Ground-state bootstrap of two coupled Kerr oscillators with one-photon driving

Bosonic modes a and b have, with no cut-off on the number of quanta,
  H = a†²a² − a†a − (a† + a) + b†²b² − b†b − (b† + b) − 0.5(a†b† + ab).
Bound its lowest eigenvalue E₀ on both sides.

Bounds, including derived ones, are rounded outwards (lower ones down, upper ones up). Widths and growth factors come from the printed numbers, and keep two significant digits.

Means are taken in a ground state, averaged over (a, b) → (b, a) and complex conjugation, so they are real. The equations of motion are
  [a, H] = 2a†a² − a − 0.5b† − 1
  [b, H] = 2b†b² − 0.5a† − b − 1
Stationarity, ⟨[O, H]⟩ = 0, gives
  O = a: 2⟨a†a²⟩ − ⟨a⟩ − 0.5⟨b⟩ − 1 = 0
  O = a²: 4⟨a†a³⟩ − ⟨b†a⟩ − 2⟨a⟩ = 0
  O = ab: 2⟨a†a²b⟩ + 2⟨b†ab²⟩ − 0.5⟨a†a⟩ − 2⟨ab⟩ − 0.5⟨b†b⟩ − ⟨a⟩ − ⟨b⟩ − 0.5 = 0
  O = b: 2⟨b†b²⟩ − 0.5⟨a⟩ − ⟨b⟩ − 1 = 0
No operator lowers the ground energy, so ⟨O†[H, O]⟩ ≥ 0:
  O = a: −2⟨a†²a²⟩ + ⟨a†a⟩ + 0.5⟨ab⟩ + ⟨a⟩ ≥ 0
  O = a†: 2⟨a†²a²⟩ + 3⟨a†a⟩ − 0.5⟨ab⟩ − ⟨a⟩ − 1 ≥ 0
  O = a†a: 0.5⟨ab⟩ + ⟨a⟩ ≥ 0
  O = a†b: 2⟨a†²b†a²b⟩ − 2⟨a†b†²ab²⟩ + 0.5⟨a†a²b⟩ + 4⟨a†b†ab⟩ − 0.5⟨b†ab²⟩ − 2⟨b†²b²⟩ + ⟨a†ab⟩ − ⟨b†ab⟩ + ⟨ab⟩ + ⟨b⟩ ≥ 0

For a short certificate, H equals −6.42 + v†Gv, where the positive pivots of G's Gaussian elimination show that it is a sum of squares:
  v = (b†b, a†a, b, a, b†, a†, 1), G = [1, 0, 0.4457, 0.1367, −0.4457, −0.1367, −1.501; 0, 1, 0.1367, 0.4457, −0.1367, −0.4457, −1.501; 0.4457, 0.1367, 0.6723, −0.0389, 0, −0.25, −1.298; 0.1367, 0.4457, −0.0389, 0.6723, −0.25, 0, −1.298; −0.4457, −0.1367, 0, −0.25, 0.3297, 0.0389, 0.7437; −0.1367, −0.4457, −0.25, 0, 0.0389, 0.3297, 0.7437; −1.501, −1.501, −1.298, −1.298, 0.7437, 0.7437, 5.7606], pivots ≈ 1.0, 1.0, 0.45, 0.40, 0.0019, 0.0018, 0.030
So E₀ ≥ −6.42.

By themselves, squares O†O with O above degree 2 add nothing, since their leading terms can't cancel. They count in the rows that impose both ⟨O†O⟩ ≥ 0 and ⟨O†[H, O]⟩ ≥ 0. The table has the least and greatest ⟨H⟩ that the constraints allow, for all O up to a degree, from exactly checked semidefinite duals. The width between them is relative to 1.07, the best upper bound's gain over the best coherent state, whose energy is about −5.102.

constraints | free moments | lower | upper | width | seconds
squares only | 21 | −6.1776 | none | — | 0.04
both, degree 2 | 29 | −6.1774 | −4.733 | 1.3 | 0.1
both, degree 3 | 66 | −6.171080 | −6.17039 | 6.4×10⁻⁴ | 0.5
both, degree 4 | 123 | −6.17104694 | −6.17104692 | 1.9×10⁻⁸ | 5

A trial state with 30 oscillator states a mode gives E₀ ≤ −6.17104692. With constraints left out at degree 3, each bound's distance from the opposite end of the best interval, [−6.17104694, −6.17104692], grows by the factor in brackets:

restriction | lower | upper
O above degree 2 only annihilates | −6.1755 (×130) | −5.984 (×280)
O above degree 2 has at most one creation operator | −6.1738 (×83) | −6.130 (×62)
no O above degree 2 mixes modes | −6.1721 (×32) | −6.136 (×53)
⟨O†[H, O]⟩ ≥ 0 only to degree 2, stationarity kept | −6.17200 (×29) | −6.150 (×32)
⟨O†O⟩ only to degree 2 | −6.1754 (×130) | −6.105 (×100)

With ⟨H⟩ at most the trial state's energy, the constraints bound other means, beside uncertified values.

mean of | certified at degree 3 | an optimum with squares only
a†a | [1.48858, 1.48866] | 1.49
a†²a² | [1.34660, 1.34681] | 1.34
a† + a | [2.24054, 2.24068] | 2.24
a†² + a² | [1.75387, 1.75399] | 1.74
a†b + b†a | [2.32187, 2.32211] | 2.31
a†b† + ab | [2.81189, 2.81208] | 2.81
a†b†ab | [2.35488, 2.35513] | 2.36

The best coherent state, rounded to a = 1.1 and b = 1.1, gives E₀ ≤ −5.101. The ratio ⟨a†²a²⟩/⟨a†a⟩² is in [0.6076, 0.6079], so the number distribution is narrower than Poisson's. The variance of a + a† is in [0.7103, 0.7113], below the vacuum's 1. The covariance of a†a and b†b is positive, in [0.13877, 0.13926].